Is there a gap in a qutrit chain with the moves 01 ↔ 02 and 11 ↔ 12?

Each site of an infinite chain has the states |0⟩, |1⟩, |2⟩, and H = Σhᵢ, where hᵢ acts on 2 consecutive sites as P₁ + P₂ + P₃, with orthogonal projectors on
P₁: 2|01⟩ − 3|02⟩
P₂: 3|11⟩ − |12⟩
P₃: |21⟩
Bound Δ, the infimum of the positive spectrum over all finite defects and domain walls between zero-energy states.

All bounds are rounded outwards (lower ones down, upper ones up). The percentage width comes from the printed bounds, as does the percentage after “at least”, which is rounded down.

The moves conserve the count N(1) + N(2). Up to period 3, the repeating patterns on which no term acts are 0 and 2.

Upper bounds. H maps a finite defect in such patterns only to other shapes and positions of it, and any positive level among these is at least Δ. A search of hundreds of defects for low levels gave these examples:
- …222 111 000…, …222 121 000…, …222 112 000… and …222 122 000… form a closed class, which stays in place. On it 10H = [[28,−3,−3,0], [−3,21,0,0], [−3,0,20,−3], [0,0,−3,11]]. Here the lowest level is at most 1.005, a root of 1000x⁴ − 8000x³ + 23000x² − 28000x + 12009.
- …222 1 000… cannot move. On it H = 1.
- …000 11 000…, …000 21 000…, …000 12 000… and …000 22 000… form a closed class, which stays in place. On it 130H = [[157,−60,−39,0], [−60,220,0,0], [−39,0,53,−60], [0,0,−60,90]]. Here the lowest level is at most 0.0109480, a root of 845x⁴ − 3380x³ + 4225x² − 1690x + 18.

On 3 sites, h₁+h₂ splits the strings on which it acts into connected classes:
001 002 (and 4 more with this spectrum): [[4,−6], [−6,9]]/13, eigenvalues 0, 1
011 012 021 022: [[157,−39,−60,0], [−39,53,0,−60], [−60,0,220,0], [0,−60,0,90]]/130, characteristic polynomial 845x⁴ − 3380x³ + 4225x² − 1690x + 18, eigenvalues 0.0109, 0.852, 1.15, 1.99
111 112 121 122: [[18,−3,−3,0], [−3,10,0,−3], [−3,0,11,0], [0,−3,0,1]]/10, characteristic polynomial 1000x⁴ − 4000x³ + 5000x² − 2000x + 9, eigenvalues 0.00455, 0.905, 1.10, 2.00
210 (and 1 more with this spectrum): 1
211 212: [[19,−3], [−3,11]]/10, eigenvalues 1, 2

Lower bounds. Let εₘ be the least nonzero level of m consecutive terms with open ends. Terms more than 1 apart commute, so their products are ≥ 0, and ‖h‖ ≤ 1. Squaring the block and adding its translates, as Knabe did, then gives Δ ≥ (mεₘ − 1)/(m − 1), which no length below makes positive. More flexibly, a semidefinite program makes Σᵢⱼhᵢhⱼ/(m − |i − j|) − γΣhᵢ/m + Y⊗1 − 1⊗Y ≥ 0 on the block, where Y acts on the excited states of m − 1 terms, within each class of strings that they connect. Over all translates Y cancels and only distant products are missing, so H² ≥ γH and Δ ≥ γ.
m | largest matrix | εₘ ≥ | in the class of | unknowns in Y | γ | seconds
2 | 4 | 0.00455 | 111 | 3 | fails (≈ −0.94) | 0.02
3 | 8 | 0.00455 | 1110 | 30 | 0.0109479 | 0.1
4 | 16 | 0.00455 | 11100 | – | not run | 0.04
5 | 32 | 0.00455 | 111000 | – | not run | 0.1
6 | 64 | 0.00455 | 1110000 | – | not run | 0.3
7 | 128 | 0.00455 | 11100000 | – | not run | 0.7
8 | 256 | 0.00455 | 111000000 | – | not run | 2

What mattered at m = 3. Each version of that inequality is limited by a worst block state (uncertified), whose products at distance 0, 1, … add up to about the best γ, in units of its energy. With Y = 0 it has 50, 50, ≈0% of its energy on successive terms, whereas Y forces equal shares.
version | % of its energy in the leading parts of h | products by distance | γ
Y = 0 | P₂: 95, P₃: 5 | 1.000, −1.493, ≈0 | none
no products beyond distance 1 | P₁: 39, P₂: 35, P₃: 26 | 1.000, −1.038 | none
full | P₁: 50, P₃: 35, P₂: 15 | 1.0000, −0.9891, ≈0 | 0.0109479

So 0.0109479 ≤ Δ ≤ 0.0109480, a width of under 0.001% of the upper bound. The level ε₈ ≤ 0.00456, with 50, 50, ≈0, ≈0, ≈0, ≈0, ≈0, ≈0% of its energy on successive terms (averaged over its degenerate states), lies at least 58% below Δ: the ends put it inside the bulk gap.